Order of two Bloch levels at Y in an orthorhombic lattice with space group Pcca

A particle in the infinite continuum has H = −∇² + V, with

V = 4 C₁ − 2.5 C₂ + 2 C₃
C₁ = cos x sin y sin z
C₂ = cos 2x cos y
C₃ = sin 2x sin y cos z

The coordinates are the phases bᵢ·r of the cell's reciprocal basis, so ∇² = ∂x² + 0.75∂y² + 1.25∂z², with energies in units of ħ²b₁²/2m. Reciprocal vectors G = (h, j, l) have integer entries, and |G|² = h² + 0.75j² + 1.25l².

At Bloch vector k = (0, 1/2, 0), sector A is even under (x, y, z) → (−x + π, y, z + π) and (x + π, y, −z), and odd under (x, −y, z + π). Sector B is even under (−x + π, y, z + π), (x, −y, z + π) and (−x, −y, −z). Bound their lowest levels, E_A and E_B, and Δ = E_B − E_A.

Bounds are rounded outwards (lower ones down, upper ones up), and each term in a sum's upper bound is rounded up. Percentages, and bounds on Δ for this V, come from the printed numbers.

Term by term V ≥ −(4×1 + 2.5×1 + 2×1) = −8.5, and subdividing the cell proves V ≥ v = −4.72.

Sector A has symmetrized waves of kinetic energy 0.1875, 1.6875, 2.4375, …, of which seven are needed.

function | kinetic energy t | mean square
f₁ = sin(y/2) | 0.1875 | 1/2
f₂ = cos x cos(y/2) sin z | 2.4375 | 1/8
f₃ = cos x cos(3y/2) sin z | 3.9375 | 1/8
f₄ = cos 2x sin(y/2) | 4.1875 | 1/4
f₅ = sin 2x cos(y/2) cos z | 5.4375 | 1/8
f₆ = cos 2x sin(3y/2) | 5.6875 | 1/4
f₇ = sin 2x cos(3y/2) cos z | 6.9375 | 1/8

C₁f₁ = (1/2) f₂ − (1/2) f₃
C₂f₁ = −(1/2) f₄ + (1/2) f₆
C₃f₁ = (1/2) f₅ − (1/2) f₇
Vf₁ = 2 f₂ − 2 f₃ + 1.25 f₄ + f₅ − 1.25 f₆ − f₇

So f₁ has energy θ = 0.1875, and squared couplings (after normalization) w₂ = 2²/4 = 1, w₃ = 2²/4 = 1, w₄ = 1.25²/2 = 0.78125, w₅ = 1²/4 = 0.25, w₆ = 1.25²/2 = 0.78125 and w₇ = 1²/4 = 0.25. W = V − v is nonnegative with mean 4.72 in f₁, so Cauchy–Schwarz gives W ≥ |Wf₁⟩⟨Wf₁|/⟨f₁, Wf₁⟩ (Aronszajn). This rank-one term lifts the lowest level of −∇² + v from −4.5325 to at least E, for any E between that and the next level, −3.0325, at which Σ w/(t + v − E) ≤ 4.72²/(E + 4.5325) − 4.72. At E = −3.04 the left side is 1/0.7575 + 1/2.2575 + 0.78125/2.5075 + 0.25/3.7575 + 0.78125/4.0075 + 0.25/5.2575 ≤ 1.321 + 0.443 + 0.312 + 0.067 + 0.195 + 0.048 = 2.386 and the right is at least 10.206, so E_A ≥ −3.04. V averages −0.625 in f₂, so f₁ + u f₂ has energy (0.1875 + u + 0.453125 u²)/(1 + 0.25 u²), and u = −0.95 gives E_A ≤ −0.28.

Sector B starts at t = 0.1875, 1.6875, 2.4375, …, of which seven are needed.

function | t | mean square
g₁ = cos(y/2) | 0.1875 | 1/2
g₂ = cos x sin(y/2) sin z | 2.4375 | 1/8
g₃ = cos x sin(3y/2) sin z | 3.9375 | 1/8
g₄ = cos 2x cos(y/2) | 4.1875 | 1/4
g₅ = sin 2x sin(y/2) cos z | 5.4375 | 1/8
g₆ = cos 2x cos(3y/2) | 5.6875 | 1/4
g₇ = sin 2x sin(3y/2) cos z | 6.9375 | 1/8

C₁g₁ = (1/2) g₂ + (1/2) g₃
C₂g₁ = (1/2) g₄ + (1/2) g₆
C₃g₁ = (1/2) g₅ + (1/2) g₇
Vg₁ = 2 g₂ + 2 g₃ − 1.25 g₄ + g₅ − 1.25 g₆ + g₇

Here θ = 0.1875, and w₂ = 2²/4 = 1, w₃ = 2²/4 = 1, w₄ = 1.25²/2 = 0.78125, w₅ = 1²/4 = 0.25, w₆ = 1.25²/2 = 0.78125 and w₇ = 1²/4 = 0.25. Now W has mean 4.72, and E = −3.04 lies between −4.5325 and −3.0325. The sum is 1/0.7575 + 1/2.2575 + 0.78125/2.5075 + 0.25/3.7575 + 0.78125/4.0075 + 0.25/5.2575 ≤ 1.321 + 0.443 + 0.312 + 0.067 + 0.195 + 0.048 = 2.386, against 4.72²/1.4925 − 4.72 ≥ 10.206, so E_B ≥ −3.04. V averages 0.625 in g₂, so g₁ + u g₂ has energy (0.1875 + u + 0.765625 u²)/(1 + 0.25 u²), and u = −0.63 gives E_B ≤ −0.12.

So far −2.76 ≤ Δ ≤ 2.92, which leaves the order open. Now let P project on a sector's n functions of least kinetic energy, listed above or not. Ritz's upper bound ignores the rest. Schur's lower bound keeps the couplings to them, but lowers V to −4.72 among them. Aronszajn's lowers W = V + 4.72 ≥ 0 to WP(PWP)⁻¹PW, and also bounds the second level, which Temple's inequality needs.

sector | n | Ritz (upper) | Schur | Aronszajn | Temple | (upper − best lower)/splitting | time
A | 1 | 0.19 | −3.04 | −3.04 | no bound | 3057% | 4 ms
A | 3 | −0.39 | −1.87 | −1.52 | no bound | 1069% | 3 ms
A | 7 | −0.50 | −1.32 | −1.15 | −4.10 | 615% | 3 ms
A | 17 | −0.796 | −0.855 | −0.849 | −1.240 | 50% | 3 ms
A | 39 | −0.8309 | −0.8344 | −0.8343 | −0.8831 | 3.2% | 5 ms
A | 86 | −0.833607 | −0.833675 | −0.833673 | −0.835410 | 0.062% | 14 ms
A | 190 | −0.83366556 | −0.83366574 | −0.83366574 | −0.83367339 | 0.00017% | 58 ms
B | 1 | 0.19 | −3.04 | −3.04 | no bound | 3057% | 4 ms
B | 3 | −0.18 | −2.14 | −1.72 | no bound | 1458% | 4 ms
B | 7 | −0.77 | −1.17 | −1.12 | −2.07 | 331% | 5 ms
B | 17 | −0.903 | −0.956 | −0.951 | −1.192 | 45% | 6 ms
B | 39 | −0.9354 | −0.9405 | −0.9403 | −0.9808 | 4.6% | 9 ms
B | 86 | −0.939241 | −0.939338 | −0.939335 | −0.940885 | 0.089% | 19 ms
B | 190 | −0.93932443 | −0.93932472 | −0.93932472 | −0.93933267 | 0.00027% | 64 ms

Hence −0.10565916 ≤ Δ ≤ −0.10565869, and B is lower. Among all the levels at this k (uncertified), E_A is band 2 and E_B is band 1.

First-order perturbation theory gives Δ = 0, missing the splitting. Second order gives 0.1875 − 1/2.25 − 1/3.75 − 0.78125/4 − 0.25/5.25 − 0.78125/5.5 − 0.25/6.75 ≈ −0.94563 for A, which is provably too low, by about 106% of |Δ|. For B it gives 0.1875 − 1/2.25 − 1/3.75 − 0.78125/4 − 0.25/5.25 − 0.78125/5.5 − 0.25/6.75 ≈ −0.94563, which is provably too low, by about 6.0% of |Δ|.

With λV in place of V, second order predicts Δ ≈ 0 at every λ.

λ | certified Δ
−1 | [0.105, 0.106]
0.25 | [−0.00429, −0.00428]
0.5 | [−0.0284, −0.0283]
1 | [−0.106, −0.105]
2 | [−0.0916, −0.0915]
4 | [−0.0235, −0.0233]